Barta's bound for the XY model on a 14-site fragment of the triangular lattice

For 14 spins 1/2, H = Σ (−SᵢˣSⱼˣ − SᵢʸSⱼʸ) over 23 bonds: the path 1–2–…–7, the path 8–9–…–14, 1–3, 2–4, 4–6, 5–8, 6–8, 6–9, 7–9, 7–10, 9–11, 11–13, 12–14. Bound the lowest energy E with total Sᶻ = 0, and the step from E to the lowest energy with Sᶻ = 1.

Bounds are rounded outwards (lower ones down, upper ones up) unless marked “about”, and the stars' minima are rounded down. Errors and the step's range come from the printed bounds.

Every exchange element is −1/2, though the graph has odd loops, so E ≥ min Hψ/ψ for any ψ > 0 on the 3432 configurations with 7 spins down. If a counts antiparallel bonds, ψ = 1 has Hψ/ψ = −0.5a. As a is at most 17 and averages 23×2×7×7/(14×13) = 161/13, −8.5 ≤ E ≤ −6.192.

Take ψ = tᵃ with t = 1.13. Exchanging an antiparallel bond's spins adds −½t^(the change in a) to the diagonal energy. The worst configuration at each a:
a | configurations | down spins of the worst | Hψ/ψ
17 | 34 | {1,4,6,8,10,12,13} | −½(3 + 8t⁻¹ + 4t⁻² + 2t⁻³) ≥ −7.300
16 | 124 | {2,3,5,7,8,11,12} | −½(t + 4 + 8t⁻¹ + 3t⁻²) ≥ −7.280
15 | 350 | {2,3,6,7,8,12,13} | −½(t² + 2t + 5 + 7t⁻¹) ≥ −7.366
14 | 672 | {1,4,5,6,10,11,12} | −½(t² + 5t + 6 + 2t⁻¹) ≥ −7.349
13 | 666 | {1,4,5,6,7,12,13} | −½(t⁴ + 4t² + 4t + 4t⁻¹) ≥ −7.399
12 | 512 | {2,3,8…12} | −½(t⁴ + t³ + 4t² + 3t + 1 + 2t⁻¹) ≥ −7.171
11 | 454 | {2,3,4,5,10,11,12} | −½(t⁵ + t³ + 4t² + 4t + 1) ≥ −6.957
10 | 244 | {2,3,7,9,10,11,12} | −½(3t⁴ + t³ + 3t + 1 + 2t⁻¹) ≥ −6.248
9 | 178 | {1,2,3,8,9,10,11} | −½(t⁴ + 4t³ + 4t²) ≥ −6.255
8 | 104 | {1,2,3,7,8,9,10} | −½(4t³ + 3t² + 1) ≥ −5.302
7 | 66 | {1,2,3,7,9,10,11} | −½(3t⁴ + 4t³) ≥ −5.332
6 | 20 | {1,5…10} | −½(2t⁵ + 2t³ + 2t) ≥ −4.416
5 | 2 | {1…7} | −½(t⁴ + 4t²) ≥ −3.370
4 | 4 | {4…10} | −½(t⁵ + 3t³) ≥ −3.086
3 | 2 | {1…6,8} | −½(3t⁴) ≥ −2.446
So E ≥ −7.399. Raising t worsens the row a = 13, and lowering it a = 15. Numerically, those values of a hold 19% and 23% of the true state's weight.

For comparison, a star of d bonds with Sᶻ = m has its lowest level at −Δ/4 − ½√((d+1)²/4 + (Δ² − 1)m²) if |m| ≤ (d − 1)/2, where Δ = 0 is the zz coupling. Its polarized states, at Δd/4, lie higher. H is half the sum of the stars of 2, 3, 4 and 5 bonds around every site, with the minima −½√(1.5² − 1×0.5²), −4/4, −½√(2.5² − 1×0.5²) and −6/4, so E ≥ ½(−2×0.708 − 8×1 − 2×1.225 − 2×1.5) = −7.433.

The eigenvector certifies −6.81570 ≤ E ≤ −6.81569. Barta's and Rayleigh's bounds, each optimized, with parameters counted after symmetry and errors relative to that upper end:
  tᵃ (1 parameter): −7.369 (8.1%) and −6.645 (2.5%)
  a factor per bond (10 parameters): −7.256 (6.5%) and −6.716 (1.5%)
  + pairs at distance 2 (19 parameters, 0.2 s): −6.962 (2.1%) and −6.801 (0.22%)
  + all pairs (31 parameters, 0.3 s): −6.866 (0.74%) and −6.81533 (0.0053%)
Rayleigh's best t is about 1.230, and at its unrounded value Barta's bound is about −8.3.

With 6 spins down, such functions give [−6.738, −6.67707]. So by them alone the step lies between −6.738 + 6.81533 = 0.07733 and −6.67707 + 6.866 = 0.18893. That sector's eigenvector certifies [−6.67759, −6.67758], and the two eigenvectors narrow the difference to [0.1381, 0.13812].